Proving Temple's hypothesis for ¹Σ⁺, ³Σ⁺ and ³Π in OHe⁸⁺ at R = 0.4 bohr

Two electrons move in the continuum around fixed nuclei: O and He are a distance R apart, where R = 0.4. In atomic units Ĥ = h₁ + h₂ + 1/r₁₂, with h = −∇²/2 − 8/r_O − 2/r_He. Energies omit the nuclear repulsion, 16/0.4 = 40. The point group is C∞v, of whose rotations about the z axis only multiples of 45° are used to sort the states. In each of the sectors ¹Σ⁺ (totally symmetric), ³Σ⁺ and ³Π (transforming like x), the levels are E₀ ≤ E₁ ≤ …, with each multiplet counted once. How much repulsion must a bound on E₁ keep for Temple's inequality to bound E₀?

Bounds are rounded outwards (lower ones and ρ down, upper ones up). Gaps and widths come from the printed numbers, and the gaps are rounded up.

For a normalized ψ of K symmetrized correlated Gaussians, λ = ⟨Ĥ⟩ is an upper bound and r = (Ĥ − λ)ψ is the residual. If λ < ρ ≤ E₁, then (Ĥ − E₀)(Ĥ − ρ) ≥ 0, which gives Temple's E₀ ≥ λ − ‖r‖²/(ρ − λ). Even with half its kinetic energy, h is certified to stay above −71. So with T the electrons' kinetic energy and any s > 0, Ĥ + c ≥ (T + s)/2 for c = 142 + s/2. Dividing the product by Ĥ + c discounts the residual's short wavelengths, and gives the weighted bound E₀ ≥ λ − μ(ρ + c)/(ρ − λ) for a certified μ ≥ 2⟨r|(T + s)⁻¹|r⟩. Both norms are rounded up far enough to cover the rounding of λ.

The states of h below −4.3 are counted by the eigenvalues above 1 of its Birman–Schwinger kernel. Expanding that in 1300 Sturmians, with a bound on the rest, shows that eigenvalue number 15 is at most 0.871, so there are only 14: 6×σ + 3×π + δ. Gaussian orbitals |i⟩ approximate those, and 5×σ + 3×π + δ more, marked °, allow for correlation. Bounds on their residuals prove h ≥ Σ eᵢ|i⟩⟨i| − 4.3(1 − P), where P projects on all 27. These are the main ones used below, with their radius about the centre of charge, their mean inverse distance from each kind of centre (which shows where they sit) and their e:

orbital | √⟨r²⟩ | ⟨1/r_O⟩ | ⟨1/r_He⟩ | e
1σ | 0.226 | 7.99 | 2.59 | −37.064
2σ | 0.528 | 2.52 | 3.52 | −13.885
1π | 0.605 | 2.22 | 1.79 | −11.361
3σ | 0.754 | 2.14 | 1.30 | −10.488
4σ | 1.3 | 1.10 | 1.31 | −5.862
5σ | 1.1 | 1.19 | 1.27 | −5.776
2π | 1.1 | 1.12 | 1.15 | −5.615
3π | 1.4 | 1.03 | 0.90 | −5.218
6σ | 1.6 | 0.99 | 0.72 | −4.919
7σ° | 1.0 | 1.83 | 2.60 | −1.830
4π° | 1.2 | 1.63 | 1.29 | −1.787
8σ° | 1.2 | 1.93 | 1.40 | −1.371
9σ° | 0.75 | 2.36 | 3.79 | −0.305
5π° | 0.71 | 2.42 | 2.43 | −0.239
10σ° | 0.39 | 5.39 | 3.60 | 17.047
6π° | 0.40 | 5.76 | 2.32 | 18.166
11σ° | 0.35 | 13.08 | 2.40 | 27.923

Without repulsion a configuration has its bare energy, the sum of its e. A state with an electron outside P is only known to lie above −37.064 − 4.3 = −41.364, a ceiling on every bound from these orbitals. Bazley's projection restores part of the repulsion: by Cauchy–Schwarz, 1/r₁₂ is at least the operator that is (Q r₁₂ Q)⁻¹ on a set Q of configurations and 0 elsewhere, so that replacement lowers every level. A bound is set either by an eigenvalue of the matrix inside Q or by something left outside. Q starts from the lowest two configurations. Each later step adds the lowest one outside if that holds the bound down, and otherwise the one that gains most at that step. The first few give a certificate: with their bare energies D on a diagonal and a rounded matrix M ≥ Q r₁₂ Q, completing squares in D + M⁻¹ − x leaves as many negative ones as there are eigenvalues below x. That is done with the exact M⁻¹ and shown rounded, without terms under 0.0005, and rounding M and x can leave it a little below the table's row for the same configurations. The conclusions use each table's last row, and not these short certificates. Each table also shows how far below λ the two bounds on E₀ fall with that ρ, rounded up.

¹Σ⁺ has 11·12/2 (σ⊗σ) + 6·7/2 (π⊗π) + 2·3/2 (δ⊗δ) = 90 configurations. With K = 128 (6.6 s), λ = −69.2807458, ‖r‖² = 20.1, s = 50, c = 167 and μ = 7.54×10⁻⁶.

added to Q | its bare energy | ρ set by | ρ | ρ − λ | Temple gap | weighted gap
nothing |  | 1σ 2σ | −50.95 | 18.3307458 | 1.10 | 0.0000478
(1σ)² | −37.064 − 37.064 = −74.128 | 1σ 2σ | −50.95 | 18.3307458 | 1.10 | 0.0000478
1σ 2σ | −37.064 − 13.885 = −50.949 | Q's matrix | −49.03 | 20.2507458 | 0.993 | 0.0000440
1σ 4σ | −37.064 − 5.862 = −42.926 | Q's matrix | −48.97 | 20.3107458 | 0.990 | 0.0000439
1σ 7σ° | −37.064 − 1.830 = −38.894 | Q's matrix | −48.87 | 20.4107458 | 0.985 | 0.0000437
1σ 10σ° | −37.064 + 17.047 = −20.017 | Q's matrix | −48.79 | 20.4907458 | 0.981 | 0.0000435
1σ 5σ | −37.064 − 5.776 = −42.840 | Q's matrix | −48.75 | 20.5307458 | 0.980 | 0.0000435
all 90 |  | Q's matrix | −48.61 | 20.6707458 | 0.973 | 0.0000432

Dropping the repulsion already gives ρ > λ. For the first three, with x = −48.97:

rows of M | rows of M⁻¹, to four decimals | diagonal of D + M⁻¹ − x
0.274  −0.049  −0.018 | 3.7224  0.3707  0.0987 | −21.4356
−0.049  0.532  −0.150 | 0.3707  1.9829  0.2449 | 0.0039
−0.018  −0.150  1.242 | 0.0987  0.2449  0.8362 | 6.8802

The quadratic form is about −21.436(v₁ − 0.017v₂ − 0.005v₃)² + 6.881(v₃ + 0.036v₂)² + 0.0015v₂². Outside Q nothing is below 1σ 3σ at −47.552, so E₁ ≥ −48.97.

³Σ⁺ has 11·10/2 (σ⊗σ) + 6·5/2 (π⊗π) + 2·1/2 (δ⊗δ) = 71 configurations. With K = 256 (22 s), λ = −48.948270, ‖r‖² = 15.6, s = 50, c = 167 and μ = 2.46×10⁻⁵.

added to Q | its bare energy | ρ set by | ρ | ρ − λ | Temple gap | weighted gap
nothing |  | 1σ 3σ | −47.56 | 1.388270 | 11.3 | 0.002117
1σ 2σ | −37.064 − 13.885 = −50.949 | 1σ 3σ | −47.56 | 1.388270 | 11.3 | 0.002117
1σ 3σ | −37.064 − 10.488 = −47.552 | Q's matrix | −46.14 | 2.808270 | 5.56 | 0.001059
1σ 6σ | −37.064 − 4.919 = −41.983 | Q's matrix | −46.09 | 2.858270 | 5.46 | 0.001041
1σ 8σ° | −37.064 − 1.371 = −38.435 | Q's matrix | −46.03 | 2.918270 | 5.35 | 0.001020
1σ 11σ° | −37.064 + 27.923 = −9.141 | Q's matrix | −46.01 | 2.938270 | 5.31 | 0.001013
1σ 9σ° | −37.064 − 0.305 = −37.369 | Q's matrix | −46.00 | 2.948270 | 5.30 | 0.001010
all 71 |  | Q's matrix | −45.94 | 3.008270 | 5.19 | 0.000990

Dropping the repulsion already gives ρ > λ. For the first three, with x = −46.092:

rows of M | rows of M⁻¹, to four decimals | diagonal of D + M⁻¹ − x
0.578  −0.037  −0.007 | 1.7365  0.0962  0.0210 | −3.1205
−0.037  0.711  −0.199 | 0.0962  1.4664  0.1963 | 0.0064
−0.007  −0.199  1.490 | 0.0210  0.1963  0.6975 | 4.8065

The quadratic form is about 4.806(v₃ + 0.004v₁ + 0.041v₂)² − 3.121(v₁ − 0.031v₂)² + 0.0013v₂². Outside Q nothing is below 1σ 4σ at −42.926, so E₁ ≥ −46.092, against the table's −46.09.

³Π has 11·6 (σ⊗π) + 6·2 (π⊗δ) = 78 configurations. With K = 256 (33 s), λ = −46.512541, ‖r‖² = 19.1, s = 50, c = 167 and μ = 3.21×10⁻⁵. This ψ also reaches ³Φ, which Bazley's bound puts above −41.364.

added to Q | its bare energy | ρ set by | ρ | ρ − λ | Temple gap | weighted gap
nothing |  | 1σ 2π | −42.68 | 3.832541 | 4.99 | 0.001042
1σ 1π | −37.064 − 11.361 = −48.425 | 1σ 2π | −42.68 | 3.832541 | 4.99 | 0.001042
1σ 2π | −37.064 − 5.615 = −42.679 | 1σ 3π | −42.29 | 4.222541 | 4.53 | 0.000949
1σ 3π | −37.064 − 5.218 = −42.282 | Q's matrix | −41.75 | 4.762541 | 4.02 | 0.000845
1σ 5π° | −37.064 − 0.239 = −37.303 | Q's matrix | −41.69 | 4.822541 | 3.97 | 0.000835
1σ 4π° | −37.064 − 1.787 = −38.851 | Q's matrix | −41.67 | 4.842541 | 3.95 | 0.000831
1σ 6π° | −37.064 + 18.166 = −18.898 | Q's matrix | −41.66 | 4.852541 | 3.94 | 0.000830
all 78 |  | Q's matrix | −41.65 | 4.862541 | 3.93 | 0.000828

Dropping the repulsion already gives ρ > λ. For the first three, with x = −41.746:

rows of M | rows of M⁻¹, to four decimals | diagonal of D + M⁻¹ − x
0.610  −0.052  −0.169 | 1.7042  0.0720  0.2121 | −4.9748
−0.052  1.075  0.053 | 0.0720  0.9351  −0.0279 | 0.0021
−0.169  0.053  1.340 | 0.2121  −0.0279  0.7741 | 0.2381

The quadratic form is about −4.975(v₁ − 0.014v₂ − 0.043v₃)² + 0.247(v₃ − 0.100v₂)² + 0.0006v₂². Outside Q nothing is below the ceiling at −41.364, so E₁ ≥ −41.746.

Below, E₀ is enclosed by λ and the smallest gap. Separate Ritz calculations bound E₁ from above. The width of E₀'s enclosure is given relative to the ionization energy (the ion's ground energy, from a separate trial function, less this level's upper bound: −37.061 + 69.280 = 32.219 for ¹Σ⁺, −37.061 + 48.948 = 11.887 for ³Σ⁺, −37.061 + 46.512 = 9.451 for ³Π).

sector | leading configurations of E₀ → E₁ (uncertified) | E₀ | width | E₁ | E₁ − E₀
¹Σ⁺ | (1σ)² (over 99%) → 1σ 2σ (98%) | [−69.2807890, −69.2807458] | 0.00013% | [−48.61, −48.490] | [20.670, 20.791]
³Σ⁺ | 1σ 2σ (over 99%) → 1σ 3σ (99%) | [−48.949260, −48.948270] | 0.0083% | [−45.94, −45.918] | [3.008, 3.032]
³Π | 1σ 1π (99%) → 1σ 2π (over 99%) | [−46.513369, −46.512541] | 0.0088% | [−41.65, −41.580] | [4.862, 4.934]

The second Ritz value of ψ's Gaussians, −48.197 in ¹Σ⁺ and −41.365 in ³Π, is above E₁ and would be a false ρ. The lowest triplet is ³Σ⁺, as the same methods give ³Π ≥ −46.513369, ³Δ ≥ −41.482 and at least −41.364 in every other sector.